Exact dimer ground states of a spin-½ chain with two dimers per cell

Each cell n ∈ ℤ has spins aₙ, bₙ, cₙ and dₙ of length ½ (ħ = 1), in that order. With Tₙ = aₙ + bₙ and Uₙ = cₙ + dₙ,

H = D + λV, D = Σₙ [0.5 Tₙ² + 0.5 Uₙ²], V = Σₙ [dₙ·Tₙ₊₁ + aₙ₊₁·Uₙ + cₙ₊₁·Uₙ].

Singlets on these dimers have energy 0. Bracket the range −λ₋ ≤ λ ≤ λ₊ in which no state is lower.

Bounds are rounded outwards (lower ones down, upper ones up). Percentages come from the printed bounds.

If C is a spin, or a sum of spins, outside a dimer of total spin T, and has length at most ℓ, then −r T²/2 ≤ C·T ≤ ℓ T²/2, with r = 1 for ℓ = ½ and ℓ + 1 otherwise, the triplet being the worst case. H ≥ 0 as long as each dimer's term in D pays for its terms in λV.

For λ > 0, the terms of V, grouped by dimer, obey dₙ₋₁·Tₙ ≥ −Tₙ²/2 and (aₙ₊₁ + cₙ₊₁)·Uₙ ≥ −2 Uₙ²/2, so λ₊ ≥ 1/2. H is also the sum of the translates of

0.5 T₂² + 0.5 U₁² + λ[d₁·T₂ + a₂·U₁ + c₂·U₁],

which on c₁…c₂ first turns negative at |λ| = 0.6375 for total spin ½ and 1.1049 for 3/2 (and no sooner for any other), so λ₊ ≥ 0.637.

Any state with ⟨λV⟩ < 0 wins once |λ| > ⟨D⟩/|⟨V⟩|. Trial states that gained little or nothing are left out. As a product state that repeats every two cells, couple c₁ with c₂ to a singlet, so that ⟨c₁·c₂⟩ = −3/4; likewise d₁ with a₂; likewise d₂ with a₃; point b₁, b₂ up. Per cell this has ⟨D⟩ = 3/2 and ⟨V⟩ = −15/8, so λ₊ ≤ 4/5. The best state of a finite run, with singlets elsewhere, gives λ₊ ≤ 0.7648 on c₁…b₃ (total spin 1), 0.7367 on c₁…d₃ (1) and 0.7310 on c₁…b₄ (1). Matrix-product states of bond dimension χ give λ₊ ≤ 1.4195/1.9591 ≤ 0.7246 (χ = 4), 1.0654/1.5270 ≤ 0.6978 (χ = 8) and 0.9859/1.4197 ≤ 0.6945 (χ = 16). Sharing each term among its copies in a cluster, equally or optimally, gives these lower bounds on λ₊:

best cluster tried of each length | equal shares | optimized | short of 0.6945 by | time
c₁…c₂ | 0.637 | 0.637 | 8.3% | 0.02 s
b₁…c₂ | 0.637 | 0.637 | 8.3% | 0.02 s
c₁…a₃ | 0.5729 | 0.637 | 8.3% | 0.03 s
c₁…b₃ | 0.587 | 0.638 | 8.1% | 0.05 s
c₁…c₃ | 0.637 | 0.667 | 4.0% | 0.08 s
b₁…c₃ | 0.637 | 0.667 | 4.0% | 0.2 s
c₁…a₄ | 0.621 | 0.667 | 4.0% | 0.6 s
c₁…b₄ | 0.619 | 0.668 | 3.8% | 3 s

So 0.668 ≤ λ₊ ≤ 0.6945. The lower bound comes from the row c₁…b₄, and the upper from the state with χ = 16, by separate certificates that are not printed.

For λ < 0, the terms of −V, grouped by dimer, obey −dₙ₋₁·Tₙ ≥ −(1/2) Tₙ²/2 and −(aₙ₊₁ + cₙ₊₁)·Uₙ ≥ −Uₙ²/2, so λ₋ ≥ 1. H is also the sum of the translates of

0.5 T₂² + 0.5 U₁² + λ[d₁·T₂ + a₂·U₁ + c₂·U₁],

which on c₁…c₂ first turns negative at |λ| = 3.1375 for total spin ½, 1.2182 for 3/2 and 1.3333 for 5/2, so λ₋ ≥ 1.218.

As a product state that repeats every cell, point a₁, b₁, c₁, d₁ up. Per cell this has ⟨D⟩ = 2 and ⟨V⟩ = 3/2, so λ₋ ≤ 4/3. Finite runs give λ₋ ≤ 1.3114 on c₁…d₃ (total spin 1) and 1.3004 on c₁…b₄ (1). Matrix-product states give λ₋ ≤ 1.2900/1.0326 ≤ 1.2493 (χ = 8). Clusters give these lower bounds on λ₋:

best cluster tried of each length | equal shares | optimized | short of 1.2493 by | time
c₁…c₂ | 1.218 | 1.218 | 2.5% | 0.02 s
b₁…c₂ | 1.218 | 1.218 | 2.5% | 0.03 s
a₁…c₂ | 0.9999 | 1.218 | 2.5% | 0.02 s
c₁…b₃ | 0.974 | 1.222 | 2.2% | 0.03 s
c₁…c₃ | 1.218 | 1.230 | 1.5% | 0.08 s
b₁…c₃ | 1.218 | 1.230 | 1.5% | 0.1 s
c₁…a₄ | 1.097 | 1.230 | 1.5% | 0.6 s
c₁…b₄ | 1.061 | 1.232 | 1.4% | 4 s

So 1.232 ≤ λ₋ ≤ 1.2493. The lower bound comes from the row c₁…b₄, and the upper from the state with χ = 8, by separate certificates that are not printed.